Electrons at fillings 1/7, 1/4 and 2/5 of the n = 2 Landau level, with bare Coulomb repulsion

Spin-polarized electrons on the infinite plane are confined to the n = 2 Landau level, with ν particles per flux quantum. Lengths are in magnetic lengths ℓ, and energies in e²/ℓ. The pair potential is v(r) = 1/r, with transform v̂(k) = 2π/k. The level's form factor is F = 1 − x + (1/8)x², with x = k². We bound ε, the least interaction energy per particle less the uniform mean field, in this projected model.

Bounds are rounded outwards: lower ones and their terms down, and upper ones (the trial states' energies) up. Gaps and percentages come from the printed numbers.

The guiding centres Rⱼ have a structure factor s = ⟨|Σⱼ exp(ik·Rⱼ)|²⟩/N ≥ 0, averaged over angles and without the mean density's peak. Write x = k² and [f] = ∫s f exp(−x/2) dx. A particle has on average aₘ = 2ν − 2(−1)ᵐ + [Lₘ] ≥ 0 partners of relative angular momentum m, with Laguerre's Lₘ(x). The statistics make aₘ = 0 for even m. With U = (1 − x + (1/8)x²)²/(2√x), ε = ε₀ + [U]/2, where ε₀ = −½∫U exp(−x/2) dx = −0.40146, rounded down. Since s ≥ 0, any W ≤ U has [W] ≤ [U]. A certificate is a W whose moment the constraints bound from below. Interval arithmetic proves each inequality for all x > 0.

Those are the pair constraints. For three-fermion operators O, ⟨O†O + OO†⟩ ≥ 0 gives matrix conditions on the same unknowns. T2 is for a pair with odd m and a hole with angular momentum j about it, up to some m + j. Its diagonal is aₘ/4 + [ψ] ≥ 1, where ψ = 2(i!/(i + l)!) xˡ Lᵢ⁽ˡ⁾(x)² exp(−x/2), i = min(m, j) and l = |m − j|. T1 is for three particles, up to some total angular momentum, and starts with 3a₁ + a₃ ≥ 16 − 16/(3ν).

ν = 1/7.
W = 0.086L₀ + 0.045L₂ + 0.021L₃ + 0.067L₄ + 0.014L₅ = 0.233 − 0.491x + 0.65x²/2 − 0.429x³/6 + 0.137x⁴/24 − 0.014x⁵/120 ≤ U

x | 0.5 | 1.2 | 2 | 5.1 | 7 | 13.1
U | 0.1996 | 0.0002 | 0.0884 | 0.1595 | 0.0030 | 12.08
W | 0.0602 | −0.0002 | 0.0666 | 0.1569 | −0.0586 | 11.94

So [W] = 0.326 − 0.466ν + 0.021a₃ + 0.014a₅, and ε ≥ −0.40146 + 0.12971 = −0.27175.

ν = 1/4. Use T2 for m = 3 and j = 2, with ψ = (2/3)x(3 − 3x + (1/2)x²)² exp(−x/2). The optimum with pair constraints alone violates it, with a₃/4 + [ψ] = 0.857.
W = 0.0852L₀ + 0.0398L₂ + 0.02485L₃ + 0.0679L₄ + 0.0112L₅ + 0.0238ψ = 0.22895 − 0.48175x + 0.63375x²/2 − 0.40845x³/6 + 0.1239x⁴/24 − 0.0112x⁵/120 + 0.0238ψ ≤ U

x | 0.5 | 1.2 | 2 | 4 | 6.8 | 10 | 15
U | 0.1996 | 0.0002 | 0.0884 | 0.2500 | 0.0001 | 1.937 | 25.76
W | 0.0754 | 0.0001 | 0.0796 | 0.2498 | −0.0007 | 1.881 | 25.68

So [W] = 0.3375 − 0.4579ν + 0.0189a₃ + 0.0112a₅ + 0.0238(a₃/4 + [ψ] − 1), and ε ≥ −0.40146 + 0.11151 = −0.28995.

ν = 2/5. Use T2 for m = 1 and j = 1, with ψ = 2(1 − x)² exp(−x/2). The optimum with pair constraints alone violates it, with a₁/4 + [ψ] = 0.773.
W = 0.053L₀ + 0.014L₁ + 0.032L₂ + 0.054L₄ + 0.007L₅ + 0.056ψ = 0.16 − 0.329x + 0.426x²/2 − 0.286x³/6 + 0.089x⁴/24 − 0.007x⁵/120 + 0.056ψ ≤ U

x | 0.5 | 1.3 | 2 | 4 | 5.8 | 10 | 14.7
U | 0.1996 | 0.0035 | 0.0884 | 0.2500 | 0.0735 | 1.937 | 23.11
W | 0.0648 | 0.0032 | 0.0713 | 0.2274 | 0.0724 | 1.814 | 23.07

So [W] = 0.292 − 0.32ν + 0.007a₅ + 0.056(a₁/4 + [ψ] − 1), and ε ≥ −0.40146 + 0.08200 = −0.31946.

Upper bounds come from Hartree–Fock states. Uniform occupation gives νε₀, and each density wave adds its direct energy less its exchange.

State | ν = 1/7 | ν = 1/4 | ν = 2/5
uniform occupation | −0.0573 | −0.1003 | −0.1605
stripes | −0.2060 (period 6.5) | −0.2464 (period 6.1) | −0.2868 (period 6.2)
triangular Wigner crystal | −0.2398 | −0.2505 | −0.2670
triangular crystal of 2-particle bubbles | −0.1960 | −0.2639 | −0.2873
triangular crystal of 3-particle bubbles | −0.1249 | −0.2328 | −0.2915
triangular crystal of 4-particle bubbles | – | −0.1870 | −0.2795

Optimized lower bounds follow, first from the pair constraints up to a given m, and last with one group of them left out.

Constraints | ν = 1/7 | ν = 1/4 | ν = 2/5 | Time
s ≥ 0 alone | −0.4015 | −0.4015 | −0.4015 | –
m ≤ 1 | −0.4015 | −0.4015 | −0.4015 | 0.1 s
m ≤ 3 | −0.4015 | −0.4015 | −0.4015 | 0.1 s
m ≤ 5 | −0.2699 | −0.2944 | −0.3249 | 0.06 s
m ≤ 7 | −0.2568 | −0.2883 | −0.3246 | 0.08 s
m ≤ 11 | −0.2530 | −0.2882 | −0.3241 | 0.1 s
m ≤ 15 | −0.2530 | −0.2881 | −0.3241 | 0.2 s
m ≤ 19 | −0.2529 | −0.2880 | −0.3241 | 0.1 s
pairs and T1 to 15 | −0.2529 | −0.2880 | −0.3182 | 0.2 s
pairs and T2 to 4 | −0.2529 | −0.2880 | −0.3175 | 0.1 s
pairs and T2 to 10 | −0.2529 | −0.2860 | −0.3146 | 0.4 s
pairs and T1 to 15 and T2 to 16 | −0.2526 | −0.2853 | −0.3111 | 1.3 s
m ≤ 19 without the statistics' zeros | −0.2530 | −0.2881 | −0.3243 | –
m ≤ 19 without aₘ ≥ 0 | −0.2953 | −0.3085 | −0.3271 | –

With gaps relative to the best trial state's gain over uniform occupation:
At ν = 1/7, −0.2526 ≤ ε ≤ −0.2398 (7.0%); T1 and T2 close 2.3% of the gap that pairs leave.
At ν = 1/4, −0.2853 ≤ ε ≤ −0.2639 (13%); T1 and T2 close 11% of the gap that pairs leave.
At ν = 2/5, −0.3111 ≤ ε ≤ −0.2915 (15%); T1 and T2 close 40% of the gap that pairs leave.

The first amplitudes at the relaxations' optima are uncertified, and 0 means under 0.0005.

m | 1 | 3 | 5 | 7
pseudopotential Vₘ | 0.360 | 0.315 | 0.259 | 0.205
ν = 1/7: aₘ with pair constraints | 0 | 0 | 0 | 0
with T1 and T2 | 0 | 0 | 0 | 0
in the best trial state | 0 | 0.01 | 0.10 | 0.39
ν = 1/4: aₘ with pair constraints | 0.57 | 0 | 0 | 0
with T1 and T2 | 0.61 | 0 | 0 | 1.17
in the best trial state | 1.00 | 0.05 | 0.28 | 0.75
ν = 2/5: aₘ with pair constraints | 1.72 | 0 | 0 | 4.30
with T1 and T2 | 1.48 | 0.58 | 0.54 | 2.68
in the best trial state | 1.54 | 0.87 | 1.00 | 1.50